Sums of squares for the gap of a 5-state chain with a matrix-product ground state

On an infinite chain with the states |0⟩, |1⟩, |2⟩, |3⟩, |4⟩, Ω has amplitudes ⋯A(s₁)A(s₂)⋯, where
A(0) = [[1,0,−2], [0,−1,0], [0,0,0]]
A(1) = [[0,1,0], [−1,0,1], [0,0,0]]
A(2) = [[1,0,0], [0,0,0], [−2,0,0]]
A(3) = [[1,0,0], [0,−1,0], [0,0,0]]
A(4) = [[0,1,0], [2,0,2], [0,0,0]]
In H = Σhᵢ, each h projects 2 adjacent sites on the kernel of their density matrix in Ω. Bound the bulk gap Δ.

All bounds are rounded outwards (lower ones down, upper ones up). The percentage width comes from the printed bounds, as does the percentage after “at least”, which is rounded down.

The entries of A(s₁)A(s₂) give the 2-site states that occur in Ω:
(1,1): |00⟩ + 5|02⟩ + |03⟩ − |11⟩ + 2|14⟩ + |20⟩ + |22⟩ + |23⟩ + |30⟩ + |32⟩ + |33⟩ − |41⟩ + 2|44⟩
(1,2): |01⟩ + |04⟩ − |10⟩ − |13⟩ + |21⟩ + |24⟩ + |31⟩ + |34⟩ − |40⟩ − |43⟩
(1,3): −2|00⟩ + |11⟩ + 2|14⟩ − 2|20⟩ − 2|30⟩ + |41⟩ + 2|44⟩
(2,1): |01⟩ − 2|04⟩ − |10⟩ − 3|12⟩ − |13⟩ + |31⟩ − 2|34⟩ + 2|40⟩ − 2|42⟩ + 2|43⟩
(2,2): |00⟩ + |03⟩ − |11⟩ − |14⟩ + |30⟩ + |33⟩ + 2|41⟩ + 2|44⟩
(2,3): −|01⟩ − 2|04⟩ + 2|10⟩ − |31⟩ − 2|34⟩ − 4|40⟩
(3,1): −2|20⟩ − 2|22⟩ − 2|23⟩
(3,2): −2|21⟩ − 2|24⟩
(3,3): 4|20⟩
They span 9 of 25 dimensions. Products of length 2 span all 3×3 matrices and 3 sites have exactly 9 zero-energy states. So on any longer stretch those differ only by their end indices, and Ω is the infinite chain's only one. The range of h, split into the parts P that it does not mix, is the orthogonal complement, spanned by these vectors:
P₁: |00⟩ − |30⟩; |03⟩ − |33⟩; |11⟩ − |14⟩ − |41⟩ + |44⟩; |00⟩ + |03⟩ + 2|11⟩; |02⟩ − |14⟩ − |30⟩ − 2|32⟩; 2|03⟩ − |30⟩ + |33⟩ − |44⟩; |02⟩ + |03⟩ + |11⟩ − |14⟩ − |30⟩ + |32⟩ + |41⟩ − |44⟩
P₂: |01⟩ − |31⟩; |04⟩ − |34⟩; |04⟩ + |10⟩ − |12⟩; |12⟩ − |13⟩ + |43⟩; |01⟩ + |10⟩ + |13⟩ + |31⟩; |04⟩ − |10⟩ + |13⟩ − |40⟩ + 2|43⟩; |04⟩ + |10⟩ + |12⟩ − 3|42⟩
P₃: |21⟩ − |24⟩
P₄: |22⟩ − |23⟩

The transfer map E(X) = ΣA(s)XA(s)ᵀ is [[3,−2,2,−2,4], [−2,0,0,0,0], [5,3,2,3,5], [−2,0,0,0,0], [4,0,0,0,0]] on X₁₁,X₁₃,X₂₂,X₃₁,X₃₃ and [[−2,1,3,2], [1,−2,2,3], [0,0,0,0], [0,0,0,0]] on X₁₂,X₂₁,X₂₃,X₃₂. From (x + 4)(x + 3)(x + 1)x⁴(x − 1)(x − 8) = 0 its top eigenvalue is λ = 8, with left eigenvector L = [[24,0,−3], [0,8,0], [−3,0,17]] and right R = [[4,0,−1], [0,4,0], [−1,0,2]]. The next in modulus is −4, so the correlation length is 1.44.

One site has density matrix [[104,0,45,44,0], [0,40,0,0,16], [45,0,104,30,0], [44,0,30,32,0], [0,16,0,0,56]]/336. A single mode Σₓe^(ikx)(Oₓ − ⟨O⟩)Ω is orthogonal to Ω, so Δ is at most its energy f/S, where f and S are the Fourier sums over all x of ⟨O₀†HOₓ⟩ and of the connected Cₓ = ⟨O₀†Oₓ⟩. Cₓ and S come from unrounded values. The 9 best distinct bounds from the |s⟩⟨t|, with k the best multiple of π/2 or π/3 for each O:
O | ⟨O⟩ | C₀, C₁, C₂ | f | k | S | Δ ≤
|0⟩⟨0| | 13/42 | 377/1764, −403/7056, 31/882 | 0.164 − 0.0127 cos k | π | 88/189 | 0.380
|0⟩⟨1| | 0 | 5/42, −23/1344, 3/3584 | 0.1067 + 0.005561 cos k | π | 451/2940 | 0.660
|2⟩⟨1| | 0 | 5/42, 0, 0.00872 | 0.11658 + (5/448) cos k | π | 325/2352 | 0.763
|2⟩⟨2| | 13/42 | 377/1764, −403/7056, 0.0348 | 0.114 | π | 13/28 | 0.246
|2⟩⟨3| | 5/56 | 821/9408, 5/1568, 45/25088 | 0.07037 | 0 | 0.09668 | 0.728
|4⟩⟨1| | 1/21 | 103/882, −121/7056, 0.00331 | 0.117 − 0.0130 cos k | π | 1/6 | 0.780
|4⟩⟨2| | 0 | 13/42, 0, −75/7168 | 0.2461 − 0.008552 cos k | π/2 | 0.3304 | 0.745
|4⟩⟨3| | 0 | 2/21, −1/56, 37/5376 | 0.0740 − 0.0172 cos k | π | 15/98 | 0.596
|4⟩⟨4| | 1/6 | 5/36, 5/252, 25/8064 | 0.1238 + 0.01315 cos k | 0 | 5/27 | 0.740
Optimizing a plane wave of one tensor B that replaces the A's on 1, 2, 3 sites (36, 180, 900 parameters, 7 s) gives Δ ≤ 0.0774, 0.0677, 0.0671 at k = π.

Lower bounds. Let εₘ be the least nonzero level of m consecutive terms with open ends. Terms more than 1 apart commute, so their products are ≥ 0, and ‖h‖ ≤ 1. Squaring the block and adding its translates, as Knabe did, then gives Δ ≥ (mεₘ − 1)/(m − 1), which no length below makes positive. More flexibly, a semidefinite program makes Σᵢⱼhᵢhⱼ/(m − |i − j|) − γΣhᵢ/m + Y⊗1 − 1⊗Y ≥ 0 on the block, where Y acts on the excited states of m − 1 terms, within each class of strings that they connect. Over all translates Y cancels and only distant products are missing, so H² ≥ γH and Δ ≥ γ.
m | largest matrix | εₘ ≥ | unknowns in Y | γ | seconds
2 | 50 | 0.0914 | 58 | fails (≈ −0.39) | 0.08
3 | 250 | 0.0877 | 2388 | 0.0529 | 9

What mattered at m = 3. Each version of that inequality is limited by a worst block state (uncertified), whose products at distance 0, 1, … add up to about the best γ, in units of its energy. With Y = 0 it has 34, 51, 15% of its energy on successive terms, whereas Y forces equal shares.
version | % of its energy in the leading parts of h | products by distance | γ
Y = 0 | P₂: 50, P₁: 45, P₄: 3, P₃: 2 | 1.000, −1.369, 0.031 | none
no products beyond distance 1 | P₁: 46, P₂: 39, P₃: 9, P₄: 6 | 1.000, −1.157 | none
full | P₁: 48, P₂: 38, P₄: 11, P₃: 3 | 1.0000, −1.0266, 0.0796 | 0.0529
The best trial state puts 48, 39, 2, 11% of its energy in P₁, P₂, P₃, P₄.

So 0.0529 ≤ Δ ≤ 0.0671, a width of 21% of the upper bound. The level ε₃ exceeds Δ by at least 30%. A ring of 6 sites has gap 0.0655 (uncertified).